Testing the harmonic approximation for a quadratic-plus-quartic potential in two dimensions

(a) A particle in two dimensions has H = −∇² + V with V = 4r⁴ + 9r² (ħ²/2m = 1). E₀ is its lowest energy. Let C be the estimate of E₀ from the harmonic approximation at the minimum of V. Prove or refute the claim E₀ ≥ C.
(b) E₀ is its lowest energy with angular momentum ℓ = 3. The rest is as in (a).

Bounds are rounded outwards (lower ones down, upper ones up). Gaps and percentages come from the rounded numbers as printed.

(a) The ground state has no node, so work among radial states. Here ∇²ψ = ψ″ + ψ′/r, with weight r.

V is least at r = 0, where V ≈ 9r², a 2-dimensional oscillator. So C = 2·3 = 6.

For real W(r), integrating ‖ψ′ + Wψ‖² by parts gives H = A†A + U, with A = d/dr + W and U = V + div W − W², where div W = W′ + W/r (it is enough to treat ψ that vanish near r = 0). As A†A ≥ 0, E₀ ≥ inf U, and a number lies under U if the difference can be written with no negative term. With W = ar, U = 4r⁴ + (9 − a²)r² + 2a, and inf U is largest near a = 3.37. For W = 7r/2,
  div W = 7 and W² = 49r²/4
  U = 4r⁴ − 13r²/4 + 7
  U − 19/3 = 4r⁴ − 13r²/4 + 2/3 = 4(r² − 13/32)² + 5/768 ≥ 0
so E₀ ≥ 19/3 > 6.333. That exceeds C, so the claim is true here.

Upper bound. The mean energy of any trial state is at least E₀. The state ψ = e^(−ar²/2) has ⟨rⁿ⁺²⟩/⟨rⁿ⟩ = (n + 2)/(2a), and kinetic energy a. So ⟨H⟩ = a + 8/a² + 9/a, which has a minimum near a = 3.66, and a = 11/3 gives E₀ ≤ 11/3 + 72/121 + 27/11 = 2438/363 < 6.717.

So 6.333 ≤ E₀ ≤ 6.717, a gap of 5.7% of the zero-point energy. Numerically (uncertified) E₀ ≈ 6.7057. On the same scale the lower bound misses it by 5.6%, and the upper by 0.17%. C = 6 lies below the numerical E₀ by 11% of that scale.

(b) Writing ψ = r³e^(3iθ)f(r) makes f a radial function in 8 dimensions, with ∇²f = f″ + 7f′/r and weight r⁷.

V is least at r = 0, where V ≈ 9r², an 8-dimensional oscillator. So C = 8·3 = 24.

For real W(r), integrating ‖f′ + Wf‖² by parts gives H = A†A + U, with A = d/dr + W and U = V + div W − W², where div W = W′ + 7W/r (it is enough to treat f that vanish near r = 0). With W = ar, U = 4r⁴ + (9 − a²)r² + 8a, and inf U is largest near a = 4.10. For W = 4r,
  div W = 32 and W² = 16r²
  U = 4r⁴ − 7r² + 32
  U − 231/8 = 4r⁴ − 7r² + 25/8 = 4(r² − 7/8)² + 1/16 ≥ 0
so E₀ ≥ 231/8 = 28.875. That exceeds C, so the claim is true here.

Upper bound. The state f = e^(−ar²/2) has ⟨rⁿ⁺²⟩/⟨rⁿ⟩ = (n + 8)/(2a), and kinetic energy 4a. So ⟨H⟩ = 4a + 80/a² + 36/a, which has a minimum near a = 4.28, and a = 13/3 gives E₀ ≤ 52/3 + 720/169 + 108/13 = 15160/507 < 29.902.

A more flexible state does better. Take f = (1 + 4r²/3)φ with φ = e^(−8r²/3), so that f′/φ = −64r³/9 − 8r/3. Averaging over the normalized φ², ⟨rⁿ⁺²⟩/⟨rⁿ⟩ = 3(n + 8)/32, so ⟨r²⟩ = 3/4, ⟨r⁴⟩ = 45/64, ⟨r⁶⟩ = 405/512 and ⟨r⁸⟩ = 8505/8192. Then
  norm = ⟨16r⁴/9 + 8r²/3 + 1⟩ = 5/4 + 2 + 1 = 17/4
  kinetic = ⟨4096r⁶/81 + 1024r⁴/27 + 64r²/9⟩ = 40 + 80/3 + 16/3 = 72
  potential = ⟨64r⁸/9 + 80r⁶/3 + 28r⁴ + 9r²⟩ = 945/128 + 675/32 + 315/16 + 27/4 = 7029/128
and E₀ ≤ (72 + 7029/128)/(17/4) = 16245/544 < 29.863.

So 28.875 ≤ E₀ ≤ 29.863, a gap of 3.3% of the height above the bottom of the well. Numerically (uncertified) E₀ ≈ 29.8508. On the same scale the lower bound misses it by 3.3%, and the upper bounds 29.902 and 29.863 by 0.17% and 0.041%. C = 24 lies below the numerical E₀ by 20% of that scale.